A parabolic quantum dot with Rashba coupling in a magnetic field

An electron in the continuum plane has H = ½π² + 18r² + ½(σ_xπ_y − σ_yπ_x), with π = p + 1.75(−y, x) for a field B = 3.5, Pauli matrices σ and ħ = m = e = 1. Enclose E, the lowest level with J = L_z + σ_z/2 = −1/2.

Bounds, including intermediate ones, are rounded outwards (lower ones down, upper ones up). Relative gaps and percentages come from the printed numbers.

The Fock–Darwin frequencies are Ω = √(36 + 3.0625) = 6.25 and Ω ± B/2 = 8 and 4.5. With n₊ and n₋ circular quanta, L_z = n₊ − n₋ and the energy is 6.25 + 8n₊ + 4.5n₋. The coupling raises n₊ while turning ↑ to ↓, with the squared element (0.5·8)²(n₊ + 1)/6.25 = 2.56(n₊ + 1), and raises n₋ while turning ↓ to ↑, with 0.81(n₋ + 1). The sector is a chain with energies aᵢ and bonds bᵢ from i to i + 1:
i | n₊, n₋, spin | aᵢ | bᵢ²
0 | 0, 0, ↓ | 6.25 | 0.81
1 | 0, 1, ↑ | 10.75 | 2.56
2 | 1, 1, ↓ | 18.75 | 1.62
3 | 1, 2, ↑ | 23.25 | 5.12
4 | 2, 2, ↓ | 31.25 | 2.43
5 | 2, 3, ↑ | 35.75 | 7.68
6 | 3, 3, ↓ | 43.75 | 3.24

Read as a gauge field, the coupling costs 0.25, and the diamagnetic inequality gives H ≥ 6 − 0.25 = 5.75. Completing a square on each mode instead leaves 6.25 − 0.32 for ↑ and 6.25 − 0.18 for ↓, so H ≥ 5.93.

Cutting the chain gives upper bounds. For lower bounds, Cauchy–Schwarz trades each bond b of the tail for shifts −w and −b²/w of its two sites. If the tail then stays above ε, there are at most as many levels below ε as negative pivots dᵢ = aᵢ − ε − bᵢ²/dᵢ₊₁.

Keep 3 sites, with w alternating between 0.096 and 0.21 from b₂ on. Site 3 becomes 23.25 − 0.21 − 1.62/0.096 ≥ 6.165000, and site 4 becomes 31.25 − 0.096 − 5.12/0.21 ≥ 6.773047. Every two sites these rise by 4.1 and 0.31. At ε = 6.069094:
  d₂ = 12.680906 − 0.096 ≈ 12.584906
  d₁ = 4.680906 − 2.56/12.584906 ≈ 4.4774877
  d₀ = 0.180906 − 0.81/4.4774877 ≈ 0.00000098
With no negative pivots, E ≥ 6.069094. The plain cut at ε = 6.069155 has
  d₂ = 12.680845
  d₁ = 4.680845 − 2.56/12.680845 ≈ 4.4789657
  d₀ = 0.180845 − 0.81/4.4789657 ≈ −0.00000032
With one negative pivot, E ≤ 6.069155.

Keep 5 sites, with w alternating between 0.083 and 0.21 from b₄ on. Site 5 becomes 35.75 − 0.21 − 2.43/0.083 ≥ 6.2628915662, and site 6 becomes 43.75 − 0.083 − 7.68/0.21 ≥ 7.0955714285. Every two sites these rise by 2.7 and 0.31. At ε = 6.0690953037:
  d₄ = 25.1809046963 − 0.083 ≈ 25.097905
  d₃ = 17.1809046963 − 5.12/25.097905 ≈ 16.9769036
  d₂ = 12.6809046963 − 1.62/16.9769036 ≈ 12.585480935
  d₁ = 4.6809046963 − 2.56/12.585480935 ≈ 4.47749570357
  d₀ = 0.1809046963 − 0.81/4.47749570357 ≈ 0.000000000098
With no negative pivots, E ≥ 6.0690953037. The plain cut at ε = 6.0690953062 has
  d₄ = 25.1809046938
  d₃ = 17.1809046938 − 5.12/25.180905 ≈ 16.97757602
  d₂ = 12.6809046938 − 1.62/16.97757602 ≈ 12.5854847117
  d₁ = 4.6809046938 − 2.56/12.5854847117 ≈ 4.47749576211
  d₀ = 0.1809046938 − 0.81/4.47749576211 ≈ −0.000000000037
With one negative pivot, E ≤ 6.0690953062.

In exact arithmetic, with gaps relative to the oscillator energy 6.25:
sites | first w | lower | upper | relative gap | seconds
1 | 0.19 | 6.05 | 6.26 | 0.034 | 0.03
2 | 0.21 | 6.0688 | 6.0767 | 0.0013 | 0.04
3 | 0.096 | 6.069094 | 6.069155 | 9.8e-6 | 0.04
4 | 0.21 | 6.06909528 | 6.06909602 | 1.2e-7 | 0.04
5 | 0.083 | 6.0690953037 | 6.0690953062 | 4.0e-10 | 0.04

The eigenstate's weights on sites 0 to 4 are about 0.9605, 0.0388, 6.3e-4, 3.5e-6 and 2.9e-8 (uncertified). They give ⟨σ_z⟩ ≈ −0.922. Second-order perturbation theory from site 0 gives 6.25 − 0.81/4.5 ≈ 6.070000, which is above the best upper bound by 0.014% of 6.25.

The lowest level at six values of J:
J | without the coupling | lower | upper
3/2 | 14.25 | 13.65020 | 13.65021
1/2 | 6.25 | 5.93954 | 5.93955
−1/2 | 6.25 | 6.06909 | 6.06910
−3/2 | 10.75 | 10.40139 | 10.40140
−5/2 | 15.25 | 14.74437 | 14.74438
−7/2 | 19.75 | 19.09620 | 19.09621
Of these, J = 1/2 is the lowest. Any other J has n₊ ≥ 2 or n₋ ≥ 4, so its quanta carry at least 16. Completing squares with a share 0.15 of that energy absorbs the coupling, and leaves at least 6.25 + 0.85·16 + min(−0.32/0.15, −0.18/0.15) ≥ 17.716, so J = 1/2 is the ground state.